Bounds on the width of the lowest band of a planar rotor in the potential 2 cos φ − 10 cos 4φ

A planar rotor has H = (n − g)² + V in units of its rotational constant, with V = 2 cos φ − 10 cos 4φ and n = −i d/dφ on functions of period 2π. A flux of g quanta threads its ring. Bound the width of the lowest band, Δ, which is the ground energy at g = ½ minus that at g = 0.

Bounds, including derived ones, are rounded outwards (lower ones down, upper ones up). The relative width of Δ's interval comes from the printed numbers.

Gauging g away makes ψ periodic at g = 0 and antiperiodic at g = ½. Let E₀ be the lowest periodic level, and E₊ and E₋ the lowest even and odd antiperiodic ones, so that Δ = min(E₊, E₋) − E₀. In z = cos φ, V = −80z⁴ + 80z² + 2z − 10. Each of these states has the sign of a known function G, so μₜ = ∫zᵗ Gψ dφ are moments of a positive measure (Handy and Bessis). Write (H − E)Gh = GR, with primes for d/dz. Then ∫GRψ = 0 for h = zᵗ is their recursion, and their Hankel minors are nonnegative.
For E₀, with G = 1 and μ₀ = 1:
  R = (z² − 1)h″ + zh′ + (−80z⁴ + 80z² + 2z − 10 − E)h
  −80μₜ₊₄ + 80μₜ₊₂ + 2μₜ₊₁ + [(t² − 10) − E]μₜ − t(t − 1)μₜ₋₂ = 0
  μ₄ = (−10 − E + 2μ₁ + 80μ₂)/80
  μ₅ = (−9μ₁ − Eμ₁ + 2μ₂ + 80μ₃)/80
  μ₆ = (−12 − E + 2μ₁ + 74μ₂ − Eμ₂ + 2μ₃)/80
  μ₂μ₄ − μ₃² = (−10μ₂ − Eμ₂ + 2μ₁μ₂ + 80μ₂² − 80μ₃²)/80 ≥ 0
For E₊, with G = cos(φ/2) and μ₀ = 1:
  R = (z² − 1)h″ + (2z − 1)h′ + (−80z⁴ + 80z² + 2z − 9.75 − E)h
  −80μₜ₊₄ + 80μₜ₊₂ + 2μₜ₊₁ + [0.25(4t² + 4t − 39) − E]μₜ − tμₜ₋₁ − t(t − 1)μₜ₋₂ = 0
  μ₄ = (−39 − 4E + 8μ₁ + 320μ₂)/320
  μ₅ = (−4 − 31μ₁ − 4Eμ₁ + 8μ₂ + 320μ₃)/320
  μ₆ = (−47 − 4E + 305μ₂ − 4Eμ₂ + 8μ₃)/320
  μ₂μ₄ − μ₃² = (−39μ₂ − 4Eμ₂ + 8μ₁μ₂ + 320μ₂² − 320μ₃²)/320 ≥ 0
For E₋, with G = sin(φ/2) and μ₀ = 1:
  R = (z² − 1)h″ + (2z + 1)h′ + (−80z⁴ + 80z² + 2z − 9.75 − E)h
  −80μₜ₊₄ + 80μₜ₊₂ + 2μₜ₊₁ + [0.25(4t² + 4t − 39) − E]μₜ + tμₜ₋₁ − t(t − 1)μₜ₋₂ = 0
  μ₄ = (−39 − 4E + 8μ₁ + 320μ₂)/320
  μ₅ = (4 − 31μ₁ − 4Eμ₁ + 8μ₂ + 320μ₃)/320
  μ₆ = (−47 − 4E + 16μ₁ + 305μ₂ − 4Eμ₂ + 8μ₃)/320
  μ₂μ₄ − μ₃² = (−39μ₂ − 4Eμ₂ + 8μ₁μ₂ + 320μ₂² − 320μ₃²)/320 ≥ 0

An h with R > 0 contradicts this, and so excludes E. For G = 1 and E = −3,
  h = −z⁸ + 30z⁷ − 36z⁶ − 30z⁵ + 50z⁴ + 15z³ − 32z² − 1.5z + 8.15
  h′ = −8z⁷ + 210z⁶ − 216z⁵ − 150z⁴ + 200z³ + 45z² − 64z − 1.5
  h″ = −56z⁶ + 1260z⁵ − 1080z⁴ − 600z³ + 600z² + 90z − 64
  R = 80z¹² − 2400z¹¹ + 2800z¹⁰ + 4798z⁹ − 6877z⁸ − 2412z⁷ + 5512z⁶ − 380z⁵ − 1652z⁴ + 446z³ + 145z² − 64.7z + 6.95
R is positive for −1 < z < 1, with minimum 0.025 at z ≈ −0.953. Here h changes sign at z ≈ −0.632. Kept only where h < 0, so that hR < 0, the test function is a trial state of energy below E, so E₀ < −3.
For G = sin(φ/2) and E = −4.6,
  h = z⁸ − 1.6z⁶ + 1.3z⁴ − 0.1z³ − 0.54z² + 0.07z + 0.193
  h′ = 8z⁷ − 9.6z⁵ + 5.2z³ − 0.3z² − 1.08z + 0.07
  h″ = 56z⁶ − 48z⁴ + 15.6z² − 0.6z − 1.08
  R = −80z¹² + 208z¹⁰ + 2z⁹ − 165.15z⁸ + 12.8z⁷ + 32.24z⁶ − 20.6z⁵ + 8.465z⁴ + 9.035z³ − 0.779z² − 0.3145z + 0.15605
R is positive for −1 < z < 1, with minimum 0.0092 at z ≈ −0.883. As h > 0 too, the local energy E + R/h exceeds E, and E₋ > −4.6 (Barta).
The table has the best bounds found as more moments are used, each with an exactly checked h. Diagonalization guides the search for E.

moments up to | E₀ | E₊ | E₋ | Δ | seconds
z⁴ | [−12.05, 11.52] | [−11.77, 11.76] | [−11.78, 11.74] | ≤ 23.8 | 0.1
z⁶ | [−11.17, 9.09] | [−9.41, 10.27] | [−10.06, 8.99] | ≤ 20.2 | 0.1
z⁸ | [−6.43, 1.10] | [−4.48, 1.52] | [−6.23, 2.77] | ≤ 7.95 | 0.2
z¹⁰ | [−5.92, −0.67] | [−3.98, −0.74] | [−5.48, −2.74] | ≤ 3.18 | 0.2
z¹² | [−4.60, −3.26] | [−2.69, −1.74] | [−4.50, −3.66] | ≤ 0.94 | 0.2
z¹⁶ | [−4.250, −4.198] | [−2.340, −2.294] | [−4.239, −4.208] | ≤ 0.042 | 0.2
z²⁰ | [−4.2250, −4.2236] | [−2.3173, −2.3161] | [−4.22440, −4.22369] | ≤ 0.00131 | 0.4
z²⁴ | [−4.224345, −4.224323] | [−2.316712, −2.316693] | [−4.2240643, −4.224054] | [0.0002587, 0.0002910] | 0.5
z²⁸ | [−4.22433379, −4.22433356] | [−2.31670234, −2.31670215] | [−4.22405936, −4.22405925] | [0.00027420, 0.00027454] | 0.8

The last interval for Δ has a width of 0.0012 times its midpoint. At g = ½ the ground state is odd about φ = 0 in this gauge, and the first excitation energy lies in [1.90735691, 1.90735721].

The same method gives Δ as the moment of inertia is scaled, with V and the unit of energy kept. The factors 2 and 3 were not tried, as diagonalization gives too small a Δ there.

factor | Δ
0.5 | [0.0323304, 0.0323334]
1 | [0.00027420, 0.00027454]